Bazley's bounds for two particles on a sphere around a magnetic monopole, with van der Waals repulsion

Two charged particles on a sphere that is pierced evenly by three flux quanta have H = ½(π₁² + π₂²) + V, with V = 50/r⁶ along the chord r, for unit radius. The π are kinetic momenta, every Landau level is kept, and there is no Zeeman term. E is the lowest level with total angular momentum 0, whose states are spatially antisymmetric.

Bounds are rounded outwards (lower ones down, upper ones up); a tiny safety margin can shift even round values. Gaps come from the printed numbers.

Write the state as f(r) times the free state in the lowest Landau level. On f, H = 3/2 + K + V, and means ⟨…⟩ have the weight r⁷ on [0, 2]. Here Krᵏ = ¼k(k + 8) rᵏ − k(k + 6) rᵏ⁻², so Kr² = −16 + 5r². ⟨Krᵏ⟩ = 0 gives ⟨r⁻⁶⟩ = 1/16, ⟨r⁻⁴⟩ = 1/8, ⟨r⁻²⟩ = 1/3, ⟨r²⟩ = 16/5, ⟨r⁴⟩ = 32/3, ⟨r⁶⟩ = 256/7, ⟨r⁸⟩ = 128 and ⟨r¹⁰⟩ = 4096/9.

K has eigenfunctions f₀ = 1 and f₁ = 1 − (5/16)r², at 0 and 5, and ⟨f₁²⟩ = ⟨1 − (5/8)r² + (25/256)r⁴⟩ = 1 − 2 + 25/24 = 1/24. If P projects on the first n, Schwarz's inequality gives Bazley's V ≥ P(PV⁻¹P)⁻¹P. K plus this smaller operator is an n × n matrix with all other levels untouched, so its levels are lower bounds. V⁻¹ = r⁶/50 needs
⟨f₀|r⁶|f₀⟩ = ⟨r⁶⟩ = 256/7
⟨f₀|r⁶|f₁⟩ = ⟨r⁶ − (5/16)r⁸⟩ = 256/7 − 40 = −24/7
⟨f₁|r⁶|f₁⟩ = ⟨r⁶ − (5/8)r⁸ + (25/256)r¹⁰⟩ = 256/7 − 80 + 400/9 = 64/63.
Normalized, V⁻¹ ≈ [[0.7314, −0.3359], [−0.3359, 0.4876]], which is inverted before rounding.
n = 1 gives the level 50/(256/7) ≈ 1.367 < 5, so E − 3/2 ≥ 1.367.
For n = 2, inverting and adding K gives [[2.000, 1.378], [1.378, 8.000]], with lowest eigenvalue 5 − √(3² + 1.378²) ≈ 1.699 < 12, so E − 3/2 ≥ 1.698.

From above, ⟨1/r⁶ − (5/16)/r⁴⟩ = 1/16 − 5/128 = 3/128 and ⟨1/r⁶ − (5/8)/r⁴ + (25/256)/r²⟩ = 1/16 − 5/64 + 25/768 = 13/768 give the Ritz matrix [[3.125, 5.741], [5.741, 25.313]], with lowest eigenvalue 14.219 − √(11.094² + 5.741²) ≈ 1.728. Here are the bounds on E − 3/2, with gaps relative to V's shift of this level, about 1.72.
n | lower | upper | gap
1 | 1.367 | 3.126 | 102%
2 | 1.698 | 1.728 | 1.7%
4 | 1.7143 | 1.7183 | 0.23%
8 | 1.715685 | 1.715718 | 0.0019%
16 | 1.715697003 | 1.715697035 | 1.9×10⁻⁶%
32 | 1.71569700764 | 1.71569700765 | 5.8×10⁻¹⁰%
Altogether 3.21569700764 ≤ E ≤ 3.21569700765.